Temple and Schur bounds for Ni₃ as a triangle

All 3 sites are Ni²⁺ (s = 1). H = Σ J Sᵢ·Sⱼ over 3 bonds (model values, cm⁻¹):
J = 11 on 1–2
J = 10 on 1–3
J = 8 on 2–3
Bound E(S), the lowest energy of total spin S, and find the ground state's spin.

Bounds are rounded outwards (lower ones down, upper ones up), and the squared elements w and the terms of Schur's sum are rounded up. Errors and differences come from the printed numbers.

With S(…) summing spins, H is H₀ = 8 S₂·S₃ + 10 S₁·S(2,3) plus V = S₁·S₂. If S(2,3) has spin a, H₀ has Kambe's levels ε = −a(a+1) + 5 S(S+1) − 26. Also S₁·S₂ ≥ −1×(1 + 1) = −2.

By Weyl, a sector's nth level is at least its nth ε − 2; ρ is this bound for n = 2. Its first Kambe state has ⟨H⟩ = η ≥ E, where each bond of V adds J × projection factors × the dot product of the groups it joins. V's squared elements w to other states follow from 6j symbols, and only nonzero ones are listed. Temple gives E ≥ η − Σw/(ρ − η) if η < ρ. The Schur complement gives E ≥ L if L < ρ and Σ w/(ε − 2 − L) ≤ η − L.

S = 1, 3 multiplets: a = 2 at ε = −22, 1 at −18, 0 at −16.
  η = −22 + 1×(1/2)×(−3) = −23.5, and ρ = −20.
  To a = 1 at −18: w < 0.4167
  Temple: E ≥ −23.5 − 0.4167/3.5 ≥ −23.6191.
  Schur: L = −23.6153 works, as 0.4167/3.6153 ≤ 0.11527 ≤ 0.1153.

S = 0, 1 multiplet: a = 1 at ε = −28.
  η = −28 + 1×(1/2)×(−2) = −29, which is E.

Diagonalization certifies −23.58488 ≤ E(1) ≤ −23.58487. Errors from that upper end, relative to η − E ≈ −23.5 + 23.58487 = 0.08487, with Schur and Ritz keeping the lowest Kambe states exactly:
  Weyl: ≥ −24 (489%)
  Temple: ≥ −23.6191 (40%)
  1 state: ≥ −23.6153 (36%), ≤ −23.5 (100%)
  2 states: ≥ −23.5860 (1.3%), ≤ −23.5819 (3.5%)
Second-order perturbation theory, −23.5 − 0.4167/4 ≈ −23.6042, is too low by 23% of η − E.

For other spins Weyl gives E(2) ≥ −4 from a = 2, E(3) ≥ 26 from a = 2. So S = 0 is lowest, by between −23.58488 + 29 = 5.41512 and −23.58487 + 29 = 5.41513 cm⁻¹.